A conformal image of the disc, of degree 11 and with twofold symmetry

The region is the image of |z| < 1 under f = z + z³/3 + z⁵/20 + z⁷/28 + z⁹/36 + z¹¹/44. Bound the lowest eigenvalue λ of the continuum −∇² with a hard wall.

Bounds are rounded outwards (lower ones down, upper ones up). Gaps and percentages come from the printed bounds.

Here f′ = 1 + z² + z⁴/4 + z⁶/4 + z⁸/4 + z¹⁰/4. As (1 − z²)f′ = 1 − 3z⁴/4 − z¹²/4 has a positive real part, f is close-to-convex and so one-to-one (Kaplan). Pulled back to the disc, with z = r exp(iθ), the problem is −∇²ψ = λ|f′|²ψ. The area is π(1 + 1/3 + 1/80 + 1/112 + 1/144 + 1/176) ≤ 1.36739π, so with j = 2.4048255…, Faber–Krahn gives λ ≥ j²/1.36739 ≥ 4.229. The trial state 1 − r² gives λ ≤ 1/(1/6 + 1/60 + 1/3360 + 1/8064 + 1/15840 + 1/27456) ≤ 5.440. The torsion function solves −∇²w₁ = |f′|² term by term:

source | term of w₁ | ∫source×w₁/π
1 | (1 − r²)/4 | 0.14693
r⁴ | (1 − r⁶)/36 | 0.02575
r⁸/16 | (1 − r¹⁰)/1600 | 0.00066
r¹²/16 | (1 − r¹⁴)/3136 | 0.00036
r¹⁶/16 | (1 − r¹⁸)/5184 | 0.00023
r²⁰/16 | (1 − r²²)/7744 | 0.00015
2r² × cos 2θ | (r² − r⁴)/6 × cos 2θ | 0.01566
r⁶/2 × cos 2θ | (r² − r⁸)/120 × cos 2θ | 0.00159
r¹⁰/8 × cos 2θ | (r² − r¹²)/1120 × cos 2θ | 0.00022
r¹⁴/8 × cos 2θ | (r² − r¹⁶)/2016 × cos 2θ | 0.00014
r¹⁸/8 × cos 2θ | (r² − r²⁰)/3168 × cos 2θ | 0.00009
r⁴/2 × cos 4θ | (r⁴ − r⁶)/40 × cos 4θ | 0.00035
r⁸/2 × cos 4θ | (r⁴ − r¹⁰)/168 × cos 4θ | 0.00019
r¹²/8 × cos 4θ | (r⁴ − r¹⁴)/1440 × cos 4θ | 0.00003
r¹⁶/8 × cos 4θ | (r⁴ − r¹⁸)/2464 × cos 4θ | 0.00002
r⁶/2 × cos 6θ | (r⁶ − r⁸)/56 × cos 6θ | 0.00014
r¹⁰/2 × cos 6θ | (r⁶ − r¹²)/216 × cos 6θ | 0.00009
r¹⁴/8 × cos 6θ | (r⁶ − r¹⁶)/1760 × cos 6θ | 0.00002
r⁸/2 × cos 8θ | (r⁸ − r¹⁰)/72 × cos 8θ | 0.00006
r¹²/2 × cos 8θ | (r⁸ − r¹⁴)/264 × cos 8θ | 0.00004
r¹⁰/2 × cos 10θ | (r¹⁰ − r¹²)/88 × cos 10θ | 0.00002

The last column adds up to m₁ ≤ 0.19274. The disc with the same torsional rigidity πm₁ has a lower level (Kohler-Jobin), so λ ≥ j²/√(8m₁) ≥ 4.6573. Iterate −∇²wₙ₊₁ = |f′|²wₙ exactly, with mₙ = ∫|f′|²wₙ/π and m₀ = area/π. Then wₙ has the energy m₂ₙ₋₁/m₂ₙ, an upper bound, and the variance m₂ₙ₋₂/m₂ₙ − (m₂ₙ₋₁/m₂ₙ)². From below, Payne–Rayner's (∫ψ)² ≥ (4π/λ)∫ψ² gives λ²ⁿ⁺¹ ≥ 4/m₂ₙ, and Temple can use λ₂ ≥ 8.45, twice Faber–Krahn's bound (Krahn–Szegő).

n | m₂ₙ₋₁ | m₂ₙ | variance | Payne–Rayner | Temple | upper | Temple's gap/upper | time so far
1 | 0.1927329 | 0.03624928 | 9.453 | 4.7964 | 2.299 | 5.317 | 57% | 6 ms
2 | 0.007053953 | 0.001382220 | 0.181 | 4.9237 | 5.049 | 5.104 | 1.1% | 40 ms
3 | 0.0002713261 | 5.328771×10⁻⁵ | 0.0132 | 4.9715 | 5.0877 | 5.09173 | 0.079% | 0.1 s

The best mixtures of the first two, three and four iterates put λ in [5.064, 5.095], [5.09009, 5.09061] and [5.090569, 5.090572]. Against the last upper bound, Faber–Krahn is 17% too low, and Kohler-Jobin 8.5%.